Ising model on the square-octagon lattice, with J₁, J₂, J₄ and h

The infinite square-octagon lattice consists of the integer points (x, y) with exactly one coordinate divisible by 3, with metric R² = x² + y². Each site has a spin σ = ±1, and H = Σ J σᵢσⱼ − Σ h σᵢ, counting each pair once, with couplings labelled by symmetry class.

class | R² | example | pairs per site
1 | 1 | (1,0) to (2,0) | 1/2
2 | 2 | (1,0) to (0,1) | 1
4 | 5 | (2,0) to (0,1) | 2

Bound the ground-state energy per site, E₀, for (J₁, J₂, J₄, h) = (3, 2, 1, 5), (3, 1, 1, 7), (3, 1, 1, 2) and (4, −2, −1, 1).

With spatial averages M = ⟨σ⟩ and C = ⟨σᵢσⱼ⟩, the energy per site is E = (1/2)J₁C₁ + J₂C₂ + 2J₄C₄ − hM. An inequality that holds in every state of a small cluster can be averaged over all the cluster's symmetry images. That makes it a linear constraint on these moments in any configuration, periodic or not. Below, a, b, c, … are the values on a cluster's sites, in order, and brackets give the classes of their pairs. Each step adds a constraint that the last optimum violates, and minimizes E again. The steps were picked from a wider search, with the final certificate known.

For (3, 2, 1, 5), E = −5M + (3/2)C₁ + 2C₂ + 2C₄. Term by term, E ≥ −21/2 at the moments (M, C₁, C₂, C₄) = (1, −1, −1, −1).
On the pair a (1,0), b (0,1) [in class 2], L₁ = ⟨(1−a)(1−b)⟩ = 1 − 2M + C₂ ≥ 0. It was −2 at the last optimum; now linear programming gives E ≥ −13/2 at (1, −1, 1, −1).
On (1,0), (2,0) [in class 1], L₂ = ⟨(1−a)(1−b)⟩ = 1 − 2M + C₁ ≥ 0. It was −2; now E ≥ −11/2 at (0, −1, −1, −1).
On the triangle a (1,0), b (2,0), c (0,1) [ab in class 1; ac in 2; bc in 4], ⟨(a+b+c)²⟩ = 3 + 2C₁ + 2C₂ + 2C₄ ≥ 1, as the sum is odd, so L₃ = 1 + C₁ + C₂ + C₄ ≥ 0. It was −2; now E ≥ −9/2 at (1/2, 0, 0, −1).
On (2,0), (0,1) [in class 4], L₄ = ⟨(1−a)(1−b)⟩ = 1 − 2M + C₄ ≥ 0. It was −1; now E ≥ −7/2 at (1/3, −1/3, −1/3, −1/3).
On a (1,0), b (2,0), c (0,1), d (3,1), e (0,2), f (1,3), add these lines, whose means follow the arrows:
  −(d + f) − 3(b + e) − 4(a + c) → −16M
  3(ab + ce) → 6C₁
  4ac + bd + ef → 6C₂
  3(ae + bc) + 2(ad + cf) → 10C₄
  2be − 2df → 0, in a further class 5, with R² = 8
Over 2⁶ states the least sum is −10, so L₅ = 5 − 8M + 3C₁ + 3C₂ + 5C₄ ≥ 0. It was −4/3; now E ≥ −3 at (1/4, −1/2, −1/2, 0).
The certificate is E + 3 = (3/4)L₁ + (1/4)L₂ + (1/8)L₃ + (3/8)L₅, in which no term is negative. From above, a search of periodic cells suggests σ = −1 only where 2x + 3y ≡ 0, 4 mod 6 (8-site cell). Per cell 3 of 4, 6 of 8 and 8 of 16 pairs are antiparallel, which matches the optimum, so E₀ = −3.
Relative to the ordering energy (a uniformly random configuration’s energy minus this one’s), 3, the gap went 250%, 117%, 83%, 50%, 17%, 0, and dropping one constraint reopens it to 33% (L₁), 8.3% (L₂), 3.3% (L₃) or 17% (L₅). For general couplings the multipliers are (6J₂ + h − J₁ − 8J₄)/8 on L₁, (3J₁ − 2J₂ − 8J₄ + h)/8 on L₂, (5J₁ + 10J₂ − 8J₄ − 5h)/16 on L₃ and (8J₄ + h − J₁ − 2J₂)/16 on L₅. Varying h alone, the proof holds for 3 ≤ h ≤ 27/5. Below 3 the structure is beaten by σ = −1 only where x ≡ 0 mod 3 (4-site cell), with moments (0, 1, −1, −1).

For (3, 1, 1, 7), E = −7M + (3/2)C₁ + C₂ + 2C₄. With L₁ to L₅, E ≥ −51/14 at (3/7, −1/7, −1/7, −1/7).
On the sites of L₅, add:
  −(d + f) − 2(a + b + c + e) → −10M
  ab + ce → 2C₁
  ac + bd + ef → 3C₂
  ad + ae + bc + cf → 4C₄
  be − df → 0, in class 5
Over 2⁶ states the least sum is −5, so L₆ = 5 − 10M + 2C₁ + 3C₂ + 4C₄ ≥ 0. It was −4/7; now E ≥ −7/2 at (1/2, 0, 0, 0).
The certificate is E + 7/2 = (1/4)L₁ + L₂ + L₄ + (1/4)L₆. Take σ = −1 only where y ≡ 1 mod 3 (4-site cell). Per cell 1 of 2, 2 of 4 and 4 of 8 pairs are antiparallel, which matches the optimum, so E₀ = −7/2.
Relative to the ordering energy, 7/2, the gap went 4.1%, 0, and dropping one constraint reopens it to 9.5% (L₁), 57% (L₂), 29% (L₄) or 4.1% (L₆). As M = 1/2 − (3/8)L₁ − (1/4)L₂ − (1/2)L₄ + (1/8)L₆, any configuration within ε of E₀ has 1/2 − (3/2)ε ≤ M ≤ 1/2 + (1/2)ε.

For (3, 1, 1, 2), E = −2M + (3/2)C₁ + C₂ + 2C₄. With L₁ to L₆, E ≥ −5/2 at (0, −1, 1, −1).
The certificate is E + 5/2 = (1/4)L₃ + (1/4)L₅ + (1/2)(1 + C₁) + (1/2)(1 + C₄). Take σ = −1 only where x + y ≡ 0 mod 2 (8-site cell). Per cell 4 of 4, 0 of 8 and 16 of 16 pairs are antiparallel, which matches the optimum, so E₀ = −5/2.
Relative to the ordering energy, 5/2, dropping one constraint reopens the gap to 20% (L₃). Dropping just L₅ costs nothing. The simpler choice of σ = −1 only where x ≡ 0 mod 3 (4-site cell) has moments (0, 1, −1, −1), so the certificate's nonzero term is 1 + C₁ = 2, and it lies (1/2)·2 = 1 above the lower bound.

For (4, −2, −1, 1), E = −M + 2C₁ − 2C₂ − 2C₄. With L₁ to L₆, E ≥ −6 at (0, −1, 1, 1).
On the sites of L₃, (a+b−c)² ≥ 1 gives L₇ = 1 + C₁ − C₂ − C₄ ≥ 0. It was −2; now E ≥ −3 at (1, 1, 1, 1).
The certificate is E + 3 = (1/2)L₂ + (3/2)L₇ + (1/2)(1 − C₂) + (1/2)(1 − C₄). Take σ = +1 everywhere. Per cell 0 of 2, 0 of 4 and 0 of 8 pairs are antiparallel, which matches the optimum, so E₀ = −3.
Relative to the ordering energy, 3, the gap went 100%, 0, and dropping one constraint reopens it to 100% (L₇). Dropping just L₂ costs nothing. For general couplings the multipliers are h/2 on L₂, (J₁ − h)/2 on L₇, (h − J₁ − 2J₂)/2 on (1 − C₂) and (h − J₁ − 4J₄)/2 on (1 − C₄). Varying h alone, the proof holds for 0 ≤ h ≤ 4.

The searches whose results were kept took 0.3 s.